H₂⁺ at a bond length of 1 in a spheroidal cavity, lowest σu state: bounding the mean inverse distance from a nucleus from both sides by a moment bootstrap

An electron moves around two fixed nuclei on the z axis: A, of charge 1, at z = −0.5, and B, of charge 1, at z = 0.5. Its distances are a from A and b from B. A hard wall confines it to a + b ≤ 3. E is the lowest level with angular momentum 0 about the z axis that is odd in z. In atomic units, without the constant Coulomb energy between A and B,
  H = −∇²/2 + V, with V = −1/a − 1/b.
Take it as known from a trial state that E ≤ 1.63093. The trial state's other means are not bounds, however. The task is to bound the mean inverse distance from a nucleus in the exact state, without a basis set.

The configurations are |a − b| ≤ 1 ≤ a + b ≤ 3. Let c = (a² + b² − 1)/(2ab), the cosine of the angle between the directions to A and B. Also z = (a² − b²)/2. The lowest state is unique and has no nodes beyond those that its symmetry forces, so it is χ times a function of a and b that is symmetric in a and b, where χ = z. As ∇²χ = 0, ∇²(χf) = χΔf, where Δf = ∇²f + 2∇χ·∇f/χ. Then
  |∇a|² = 1, |∇b|² = 1, ∇a·∇b = c, Δa = 1/(az) + 4/a, Δb = 4/b − 1/(bz).
The quantity to bound is the mean of O = 1/(2a) + 1/(2b). In the trial state, which comes from a large variational calculation, this mean is about 1.64 (computed).

Let ψ be the lowest state, ⟨X⟩ the mean of X with weight |ψ|², and g = ∇ ln(ψ/χ). For any function f, ⟨f(H − E)⟩ = 0, which after integrating by parts reads
  ⟨f|g|²/2 + f(V − E) − Δf/4⟩ = 0.
For any vector field Y, integrating by parts gives
  ⟨Y·g + div Y/2⟩ = 0,
where div includes the weight |χ|², so that div(h∇v) = ∇h·∇v + hΔv. Here Y and ∇f must stay bounded near the charges, have no jumps, and grow at most like a power, so that no boundary term is left. The bootstrap keeps a few of these identities, forgets that they come from a wave function, and allows any probability distribution of the configuration and of g that satisfies them. The bound is the most extreme mean of any allowed distribution. An identity that this distribution already satisfies can't improve it alone. One that it violates may not either, if other distributions tie with it. To prove a bound, add the identities with multipliers, so that f and Y become sums. Completing the square in g gives
  ⟨f(V − E) − Δf/4 + div Y/2 − |Y|²/(2f)⟩ ≤ 0, provided that f ≥ 0.
As f ≥ 0, this stays true with E raised to 1.63093. Call the function in these brackets U. Then if O + U ≥ C everywhere, ⟨O⟩ ≥ C, and if O − U ≤ C everywhere, ⟨O⟩ ≤ C. “Proved” means that this was verified rigorously for all configurations by Bernstein subdivision. Proved bounds are rounded outwards. Limits are for ε → 0⁺, and a vanishing probability can still add to a mean that is large there. The distributions are rounded, so they meet even the kept identities only to within about 3% of their terms.

Each round scans a list of 16 simple identities for single additions, taking each f with its matching Y. It also looks for groups, by adding all the identities up to some degree and, if they gain, dropping the least useful in turn. It sets aside additions that gain too little, are numerically doubtful, or would bring more than 6 new identities or 14 in all. Of the rest it keeps the one with the largest estimate of ln(old gap/new gap)/(n + 1), even if another has a better bound. Here n is the number of identities added, and the gap is to the trial state's mean of O. Any other additions shown are picked afterwards, and only if their bounds are worse and don't nearly tie. The tests on the distributions also come afterwards, and play no part in the choice.

First the lower bound. Start with (1) and (2):
  (1) f = 1: ⟨|g|²⟩/2 − ⟨1/a⟩ − ⟨1/b⟩ − E = 0.
  (2) Y = ∇a + ∇b: ⟨∇a·g⟩ + ⟨∇b·g⟩ + ⟨1/(az)⟩/2 − ⟨1/(bz)⟩/2 + 2⟨1/a⟩ + 2⟨1/b⟩ = 0.
These alone give nothing beyond the range of O itself (computed).

Round 1. Some of the candidate identities:
  (3) f = a²b + ab²: ⟨(a²b + ab²)|g|²⟩/2 + ⟨a²/(bz)⟩/4 + ⟨a/z⟩/2 − ⟨b²/(az)⟩/4 − ⟨b/z⟩/2 − ⟨a²/b⟩ − 5⟨a⟩/2 − ⟨b²/a⟩ − 5⟨b⟩/2 − ⟨a²⟩ − 2⟨ab⟩ − ⟨ac⟩ − ⟨b²⟩ − ⟨bc⟩ − E⟨a²b + ab²⟩ = 0.
  (4) Y = a²b∇a + ab²∇b: ⟨a²b∇a·g⟩ + ⟨ab²∇b·g⟩ + 6⟨ab⟩ + ⟨a²c⟩/2 + ⟨b²c⟩/2 = 0.
  (5) Y = a²b∇b + ab²∇a: ⟨ab²∇a·g⟩ + ⟨a²b∇b·g⟩ − ⟨a²/z⟩/2 + ⟨b²/z⟩/2 + 5⟨a²⟩/2 + 5⟨b²⟩/2 + 2⟨abc⟩ = 0.
  (6) Y = a∇a + b∇b: ⟨a∇a·g⟩ + ⟨b∇b·g⟩ + 5 = 0.
  (7) Y = a∇b + b∇a: ⟨b∇a·g⟩ + ⟨a∇b·g⟩ − ⟨a/(bz)⟩/2 + ⟨b/(az)⟩/2 + 2⟨a/b⟩ + 2⟨b/a⟩ + ⟨c⟩ = 0.
  (8) f = a + b: ⟨(a + b)|g|²⟩/2 − ⟨1/(az)⟩/4 + ⟨1/(bz)⟩/4 − ⟨1/a⟩ − ⟨1/b⟩ − 2 − ⟨a/b⟩ − ⟨b/a⟩ − E⟨a + b⟩ = 0.
Adding identities to those kept so far would give (computed):
  (3), (4) and (5): ⟨O⟩ ≥ 0.91
  (6): ⟨O⟩ ≥ 0.79
  (7): ⟨O⟩ ≥ 0.69
  (6), (7) and (8): ⟨O⟩ ≥ 0.87
Keep (3), (4) and (5). Leaving one of them out would give, for example (computed):
  (3) and (4) alone: ⟨O⟩ ≥ 0.84
  (3) and (5) alone: ⟨O⟩ ≥ 0.82
With f = 0.23 − 0.03a²b − 0.03ab² and Y = (0.05 + 0.1a²b − 0.09ab²)∇a + (0.05 − 0.09a²b + 0.1ab²)∇b, ⟨O⟩ ≥ 0.88 is proved.

Round 2. Some of the candidate identities:
  (9) Y = ab∇a + ab∇b: ⟨ab∇a·g⟩ + ⟨ab∇b·g⟩ − ⟨a/z⟩/2 + ⟨b/z⟩/2 + ⟨a(5 + c)⟩/2 + ⟨b(5 + c)⟩/2 = 0.
  (10) f = ab: ⟨ab|g|²⟩/2 + ⟨a/(bz)⟩/4 − ⟨b/(az)⟩/4 − ⟨a/b⟩ − ⟨b/a⟩ − ⟨a⟩ − ⟨b⟩ − ⟨c⟩/2 − E⟨ab⟩ = 0.
  (11) Y = a²∇a + b²∇b: ⟨a²∇a·g⟩ + ⟨b²∇b·g⟩ + ⟨a/z⟩/2 − ⟨b/z⟩/2 + 3⟨a⟩ + 3⟨b⟩ = 0.
Adding identities to those kept so far would give (computed):
  (6): ⟨O⟩ ≥ 0.96
  (9) and (10): ⟨O⟩ ≥ 1.16
  (7): no gain (meaning under about 1% of what is left to gain)
  (11): no gain
  (6), (7) and (8): ⟨O⟩ ≥ 1.07
Keep (9) and (10). Leaving one of them out would give, for example (computed):
  (9) alone: no gain
  (10) alone: ⟨O⟩ ≥ 1.01
With f = 0.002 + ab − 0.326a²b − 0.326ab² and Y = (−0.09 + ab − 0.2a²b − 0.4ab²)∇a + (−0.09 + ab − 0.4a²b − 0.2ab²)∇b, ⟨O⟩ ≥ 1.14 is proved.
One more round was tried, but did not end in a better proved bound.

Now the upper bound. Start with (1) and (2).
With f = 0.5 and Y = ∇a + ∇b, ⟨O⟩ ≤ 3.49 is proved.

Round 1. Adding identities to those kept so far would give (computed):
  (9): ⟨O⟩ ≤ 2.76
  (7): ⟨O⟩ ≤ 3.26
  (11): ⟨O⟩ ≤ 2.39
  (6): ⟨O⟩ ≤ 2.09
Keep (6). With f = 0.29 and Y = (0.8 − 0.3a)∇a + (0.8 − 0.3b)∇b, ⟨O⟩ ≤ 2.11 is proved.
The allowed distribution with the largest ⟨O⟩ is about this one (computed), which no wave function has:
  probability 0.935 at a = 1.27, b = 0.39 (on the side of B), with g = −1.44∇a − 2.36∇b
  probability 0.065 at a = 0.935, b = 0.065 (between A and B, on the side of B), with g = −1.79∇a − 2.69∇b

Round 2. Some of the candidate identities, tested on this distribution with E = 1.63093:
  (8) as above.
    Here the left side is 10.0 − 0.3 + 1.4 − 0.8 − 3.4 − 2.0 − 4.0 − 0.3 − 2.6 ≈ −2.0.
  (10) as above.
    Here the left side is 2.99 + 1.58 − 0.10 − 3.98 − 0.29 − 1.25 − 0.37 − 0.33 − 0.76 ≈ −2.51.
  (9) as above.
    Here the left side is −1.51 − 1.61 − 0.88 + 0.25 + 3.55 + 1.06 ≈ 0.86.
  (7) as above.
    Here the left side is −1.19 − 4.18 − 3.16 + 0.20 + 7.96 + 0.58 + 0.66 ≈ 0.87.
  (12) f = a² + b²: ⟨(a² + b²)|g|²⟩/2 − 5 − ⟨a²/b⟩ − ⟨a⟩ − ⟨b²/a⟩ − ⟨b⟩ − E⟨a² + b²⟩ = 0.
    Here the left side is 10.7 − 5.0 − 4.7 − 1.2 − 0.1 − 0.4 − 2.8 ≈ −3.5.
  (13) Y = a²∇b + b²∇a: ⟨b²∇a·g⟩ + ⟨a²∇b·g⟩ − ⟨a²/(bz)⟩/2 + ⟨b²/(az)⟩/2 + 2⟨a²/b⟩ + 2⟨b²/a⟩ + ⟨ac⟩ + ⟨bc⟩ = 0.
    Here the left side is −0.46 − 5.29 − 3.65 + 0.08 + 9.48 + 0.22 + 0.86 + 0.28 ≈ 1.52.
  (11) as above.
    Here the left side is −4.87 − 0.49 + 0.88 − 0.25 + 3.74 + 1.11 ≈ 0.12.
Adding identities to those kept so far would give (computed):
  (9) and (10): ⟨O⟩ ≤ 1.91
  (7) and (8): ⟨O⟩ ≤ 1.85
  (11), (12) and (13): ⟨O⟩ ≤ 1.88
  (11): no gain
Keep (7) and (8). Leaving one of them out would give, for example (computed):
  (8) alone: ⟨O⟩ ≤ 2.00
  (7) alone: ⟨O⟩ ≤ 2.07
With f = 0.614 − 0.2a − 0.2b and Y = (1.02 − 0.44a − 0.2b)∇a + (1.02 − 0.2a − 0.44b)∇b, ⟨O⟩ ≤ 1.87 is proved.

Round 3. Adding identities to those kept so far would give (computed):
  (11), (12) and (13): ⟨O⟩ ≤ 1.786
  (4): ⟨O⟩ ≤ 1.851
  (11): ⟨O⟩ ≤ 1.839
  (5): ⟨O⟩ ≤ 1.834
Keep (11), (12) and (13). Leaving one of them out would give, for example (computed):
  (12) and (13) alone: ⟨O⟩ ≤ 1.811
  (11) and (12) alone: ⟨O⟩ ≤ 1.839
With f = 0.867 − 0.57a − 0.57b + 0.2a² + 0.2b² and Y = (1.22 − 0.68a − 0.9b + 0.2a² + 0.4b²)∇a + (1.22 − 0.9a − 0.68b + 0.4a² + 0.2b²)∇b, ⟨O⟩ ≤ 1.793 is proved.

Round 4. Some of the candidate identities:
  (14) f = a³ + b³: ⟨(a³ + b³)|g|²⟩/2 − 3⟨a/z⟩/4 + 3⟨b/z⟩/4 − 9⟨a⟩/2 − 9⟨b⟩/2 − ⟨a³/b⟩ − ⟨a²⟩ − ⟨b³/a⟩ − ⟨b²⟩ − E⟨a³ + b³⟩ = 0.
  (15) Y = a³∇b + b³∇a: ⟨b³∇a·g⟩ + ⟨a³∇b·g⟩ − ⟨a³/(bz)⟩/2 + ⟨b³/(az)⟩/2 + 2⟨a³/b⟩ + 2⟨b³/a⟩ + 3⟨a²c⟩/2 + 3⟨b²c⟩/2 = 0.
  (16) Y = a³∇a + b³∇b: ⟨a³∇a·g⟩ + ⟨b³∇b·g⟩ + ⟨a²/z⟩/2 − ⟨b²/z⟩/2 + 7⟨a²⟩/2 + 7⟨b²⟩/2 = 0.
Adding identities to those kept so far would give (computed):
  (9) and (10): ⟨O⟩ ≤ 1.739
  (14), (15) and (16): ⟨O⟩ ≤ 1.743
  (4): ⟨O⟩ ≤ 1.758
  (5): ⟨O⟩ ≤ 1.761
Keep (9) and (10). Leaving one of them out would give, for example (computed):
  (10) alone: ⟨O⟩ ≤ 1.745
  (9) alone: ⟨O⟩ ≤ 1.766
With f = 1.2385 − 0.886a − 0.886b + 0.22a² + 0.2ab + 0.22b² and Y = (1.416 − 0.88a − 1.13b + 0.2a² + 0.1ab + 0.45b²)∇a + (1.416 − 1.13a − 0.88b + 0.45a² + 0.1ab + 0.2b²)∇b, ⟨O⟩ ≤ 1.743 is proved.

Together, 1.14 ≤ ⟨O⟩ ≤ 1.743.